A particle in a convex pentagon

The vertices are A(0, 0), B(2, 0), C(8, 2), D(3, 3) and E(0, 2). Bound the lowest eigenvalue λ of the continuum −∇² with hard walls.

Bounds are rounded outwards (lower ones down, upper ones up), and mean energies are rounded up. Gaps and errors come from the printed bounds.

Each side has a linear function d that vanishes on it, and a point's distance from it is d/|∇d|.

side | function | length | value at (2, 3/2) | length/distance
AB | d₁ = y | 2 | 3/2 | 4/3
BC | d₂ = 3y + 2 − x | 2√10 | 9/2 | 40/9
CD | d₃ = 18 − x − 5y | √26 | 17/2 | 52/17
DE | d₄ = x + 6 − 3y | √10 | 7/2 | 20/7
EA | d₅ = x | 2 | 2 | 1

The area is S = 14, the perimeter P = 18.586, and the last column adds up to Q = 12.694. As d₂ + d₄ = 8, the inradius is R ≤ 8/(√10 + √10) ≤ 1.265. With j = 2.4048255… the first zero of J₀, the classical inequalities for convex regions give:

name | inequality | bound
Hersch | λ ≥ (π/2R)² | 1.541
Makai | λ ≥ (πP/4S)² | 1.087
Faber–Krahn | λ ≥ πj²/S | 1.297
Pólya–Szegő | λ ≤ j²Q/2S | 2.622
Pólya | λ ≤ (πP/2S)² | 4.349

Next, |∇ψ|² = (1/13)(2∂xψ − 3∂yψ)² + (1/13)(3∂xψ + 2∂yψ)². The longest chords in these directions are (8/11)×(2, −3) (between D and (49/11, 9/11)) and (18/13)×(3, 2) (between A and (54/13, 36/13)). On a chord t×v, the squared derivative along v costs at least π²/t², so λ ≥ π²(121/832 + 13/324) ≥ 1.831.

Barta's bound is the infimum of −∇²φ/φ for a positive φ. With φ = d₂ d₃^0.1 d₄^0.9 d₅^0.5 that ratio is

2.34/d₃² + 0.9/d₄² + 0.25/d₅² + 2.8/(d₂d₃) + 18/(d₂d₄) + 1/(d₂d₅) − 2.52/(d₃d₄) + 0.1/(d₃d₅) − 0.9/(d₄d₅).

Exact Bernstein coefficients on 24 triangles show it to be at least 1.27. At (2.5, 1.6), where d = (1.6, 4.3, 7.5, 3.7, 2.5), it is 1.276. This bound is below Hersch's.

Crouzeix–Raviart elements prove λ₂ ≥ 3.22, so Temple's bound is mean − variance/(3.22 − mean). The trial states are d₁d₂d₃d₄d₅ times a polynomial. The mean energy and variance below belong to the polynomial that is best for Temple, and Rayleigh's upper bound has its own.

degree | terms | mean | variance | Temple | Rayleigh | gap/Rayleigh | time
0 | 1 | 2.836 | 8.07 | no bound | 2.836 | – | 5 ms
1 | 3 | 2.182 | 2.39 | no bound | 2.145 | – | 7 ms
2 | 6 | 2.117 | 2.13 | 0.185 | 2.091 | 91% | 10 ms
4 | 15 | 2.128 | 1.4948 | 0.759 | 2.038 | 63% | 20 ms
6 | 28 | 2.172 | 1.146 | 1.078 | 2.026 | 47% | 30 ms
8 | 45 | 2.181 | 0.958 | 1.258 | 2.0221 | 38% | 50 ms

Lehmann–Goerisch with 696 quintic finite-element functions gives 2.019127 ≤ λ ≤ 2.019129. Measured from the latter, Temple's error at degree 8 is about 260 times Rayleigh's. At B, with 161.6°, ψ grows as r^1.11, but these polynomials as r².